The best shape of cluster for the ionic Hubbard model on the martini lattice at n = 9/8

Spin-½ electrons move on an infinite two-dimensional lattice with sites A, B, C and D in each cell. Each cell's bonds, with the far end's cell offset in brackets, are of two types:
  α (spokes): A–B, C–A(1,0), D–A(0,1)
  β (triangles): B–C, B–D, C–D
Each site has three bonds.

  H = −Σ_bonds t T_ij + Σ_sites [U d_i + ε n_i],

with T_ij = Σ_σ (c†_iσ c_jσ + h.c.), n_i = n_i↑ + n_i↓ and d_i = n_i↑ n_i↓. Here t = 1 and U = 4; ε = −3 on A; ε = 3 on B, C and D. There are n = 9/8 electrons per site, or 9/2 per cell, and e is the ground-state energy per site.

Which of these clusters of seven sites gives the highest lower bound on e? Sites are named by position, so B10 is site B of cell (1,0).
  (a) C01 D01 A02 B02 D10 A11 B11
  (b) C00 D00 A01 B01 C01 A10 B10
  (c) B01 C01 C10 D10 A11 B11 D11
  (d) A01 B01 C01 D01 D10 A11 B11
  (e) A00 B00 C00 D00 A01 B01 A10
  (f) A01 B01 C01 D01 B10 D10 A11
  (g) B01 C01 D01 B10 D10 A11 B11
  (h) B00 C00 D00 A01 B01 A10 B10
  (i) B00 C00 D00 A01 B01 C01 D01

Bounds are rounded outwards (lower ones down, upper ones up). Gaps come from the printed numbers.

Averaging a ground state over the lattice's symmetries keeps its energy and gives equivalent terms equal means. The equivalent sites are B ~ C ~ D. So if a cluster operator h has the same total coefficient, for each type of term, as one cell of H − μ Σ n_i, then 4e − 4.5μ = ⟨h⟩, which is at least the lowest level λ of h over all sectors of particle number and Sᶻ. Each bound has its own best μ, and a cluster's means refer to a mixture of the lowest states of h with the right density. A cell has three α bonds and three β bonds, so with the sites numbered as listed, equal weights are:
cluster | bonds | shape | weight of a bond (α, β) | of a site (A, B)
(a) | α 16 23 34 56 67, β 12 | tree | 3/5, 3 | 1/2, 3/5
(b) | α 16 23 34 67, β 12 45 | path | 3/4, 3/2 | 1/2, 3/5
(c) | α 25 45 56, β 12 34 67 | tree | 1, 1 | 1, 1/2
(d) | α 12 36 56 67, β 23 24 34 | triangle, four dangling sites | 3/4, 1 | 1/2, 3/5
(e) | α 12 37 45 56, β 23 24 34 | triangle, four dangling sites | 3/4, 1 | 1/3, 3/4
(f) | α 12 37 67, β 23 24 34 56 | triangle, four dangling sites | 1, 3/4 | 1/2, 3/5
(g) | α 26 56 67, β 12 13 23 45 | triangle, four dangling sites | 1, 3/4 | 1, 1/2
(h) | α 26 34 45 67, β 12 13 23 | triangle, four dangling sites | 3/4, 1 | 1/2, 3/5
(i) | α 34 45, β 12 13 23 56 57 67 | two triangles | 3/2, 1/2 | 1, 1/2

Upper bounds come from trial states. Uncorrelated sites, filled at random so as to minimize just the on-site terms, have energy 1.375. A Hartree–Fock state in a doubled cell (local spins up to 0.39, hardly any net spin, densities that differ by up to 0.28 on equivalent sites) gives e ≤ 0.7382. Separate strips holding 11/12 of the bonds, in matrix-product states of bond dimension 120, give e ≤ 0.6638. A gap is the distance from a lower bound to 0.6638, relative to the energy 1.375 − 0.6638 = 0.7112 gained over the uncorrelated sites.

Each bound is at its best μ. N lists the particle numbers in one optimal mixture, with uncertified probabilities.
cluster | equal weights | optimized weights | gap | N | seconds
(a) | −0.0941 | 0.2212 | 62% | 8 (0.90), 9 (0.10) | 1
(b) | 0.0730 | 0.2181 | 63% | 7 (0.01), 8 (0.88), 9 (0.11) | 2
(c) | 0.2157 | 0.2218 | 62% | 7 (0.78), 8 (0.22) | 0.5
(d) | 0.3694 | 0.5729 | 13% | 8 (0.885), 9 (0.112), others (0.003) | 2
(e) | 0.3831 | 0.5179 | 21% | 9 (0.987), 10 (0.012), others (0.001) | 2
(f) | 0.3249 | 0.5160 | 21% | 8 (0.893), 9 (0.104), others (0.003) | 2
(g) | 0.3818 | 0.5709 | 13% | 7 (0.84), 8 (0.14), 9 (0.02) | 2
(h) | 0.3768 | 0.5263 | 19% | 8 (0.90), 9 (0.10) | 1
(i) | 0.4983 | 0.5358 | 18% | 7 (0.81), 8 (0.19) | 1

Cluster (d) is best after optimization, while with equal weights (i) is best. More bonds do not settle it: (i) has 8, against 7 in (d). Reweighting helps (a) most, by 0.3153.

The weights of (b), at μ = 3.59, round to
  h = −1.05 T_16 − 1.39 T_23 − 0.52 T_34 − 0.04 T_67 − 2.64 T_12 − 0.36 T_45 + 3.42 d_3 + 0.58 d_6 + 5.14 d_1 + 5.45 d_2 + 1.05 d_4 + 0.39 d_5 − 0.03 d_7 − 5.12 n_3 − 1.47 n_6 − 0.67 n_1 − 0.84 n_2 − 0.3 n_4 + 0.03 n_5 + 0.01 n_7.
With 0, 1, 2, … electrons the lowest levels are about 0.00, −5.73, −9.93, −12.23, −14.10, −14.74, −15.18, −15.279, −15.282, −15.288, −15.245, −14.56, −13.50, −8.08, −0.72. The proved minimum gives e ≥ [−15.2881 + 3.59 × 4.5]/4 ≥ 0.2167. A separate certificate, not shown, has less rounded coefficients, and its own minimum over all particle numbers gives 0.2181.

The weights of (g), at μ = 5.06, round to
  h = −1.39 T_26 − 0.83 T_56 − 0.78 T_67 − 2.12(T_12 + T_23)/2 − 0.86 T_13 − 0.02 T_45 + 4 d_6 + 5.84(d_1 + d_3)/2 + 5.55 d_2 + 0.4 d_5 + 0.21 d_7 − 8.06 n_6 − 3.15(n_1 + n_3)/2 − 2.71 n_2 − 0.2 n_5 − 0.12 n_7.
The levels are about 0.00, −8.57, −14.27, −17.56, −20.26, −20.42, −20.480, −20.488, −20.485, −20.480, −20.21, −19.80, −18.47, −16.26, −12.48. The proved minimum gives e ≥ [−20.4880 + 5.06 × 4.5]/4 = 0.5705. A separate certificate with less rounded coefficients gives 0.5709.

For (d), at μ = 5.1, h is the sum over rows of the coefficient times the average of the operators.
operators | equal share | mean at equal shares (uncertified) | optimized coefficient, rounded
T_ij on α bonds, total −3:
  T_12 | 1/4 | 0.68 | −0.09
  T_36 | 1/4 | 0.63 | −1.37
  T_56, T_67 | 1/2 | 0.53 | −1.54
T_ij on β bonds, total −3:
  T_23 | 1/3 | 1.16 | −1.06
  T_24 | 1/3 | 1.21 | −0.88
  T_34 | 1/3 | 1.15 | −1.06
d_i on A, total 4:
  d_1 | 1/2 | 0.91 | −0.21
  d_6 | 1/2 | 0.81 | 4.21
d_i on B, C and D, total 12:
  d_2 | 1/5 | 0.09 | 3.21
  d_3 | 1/5 | 0.09 | 5.43
  d_4 | 1/5 | 0.10 | 2.94
  d_5, d_7 | 2/5 | 0.06 | 0.42
n_i on A, total −8.1:
  n_1 | 1/2 | 1.91 | 0.09
  n_6 | 1/2 | 1.81 | −8.19
n_i on B, C and D, total −6.3:
  n_2 | 1/5 | 0.74 | −1.76
  n_3 | 1/5 | 0.76 | −2.72
  n_4 | 1/5 | 0.80 | −1.63
  n_5, n_7 | 2/5 | 1.05 | −0.19
The levels are about 0.00, −8.66, −14.31, −17.67, −20.44, −20.56, −20.649, −20.650, −20.664, −20.663, −20.41, −20.05, −18.74, −16.48, −12.80. The proved minimum gives e ≥ [−20.6636 + 5.1 × 4.5]/4 = 0.5716. A separate certificate with less rounded coefficients gives 0.5729. Equal weights let ⟨n_5⟩ exceed ⟨n_2⟩ by 0.31, and the optimum brings both to about 0.89.

The gap 0.0909 of (d) splits among the terms of H by the difference of their uncertified means:
term | coefficient per site | mean in the bound | in the best trial state | part of the gap
T_ij on α bonds | −0.75 | 0.59085 | 0.40159 | 0.142
T_ij on β bonds | −0.75 | 0.92770 | 0.94169 | −0.010
d_i on A | 1 | 0.83174 | 0.88408 | 0.052
d_i on B, C and D | 3 | 0.08226 | 0.07847 | −0.011
n_i on A | −0.75 | 1.82778 | 1.88218 | −0.041
n_i on B, C and D | 2.25 | 0.89074 | 0.87261 | −0.041

Two shapes can share H, each adding its own λ. Pairing (d) with (a), (b), (c), (e), (f), (g), (h) or (i) gains nothing at this precision.

Result: 0.5729 ≤ e ≤ 0.6638, a gap of 13%. The lower bound comes from the separate certificate for cluster (d). The best mean-field energy found, 0.7382, is too high by 0.0744 to 0.1653.

With U set to zero, the optimized bounds become (a) −1.0827, (b) −1.0853, (c) −1.0713, (d) −0.6771, (e) −0.7347, (f) −0.7347, (g) −0.6771, (h) −0.7326 and (i) −0.7134, so now (d) and (g) tie for best.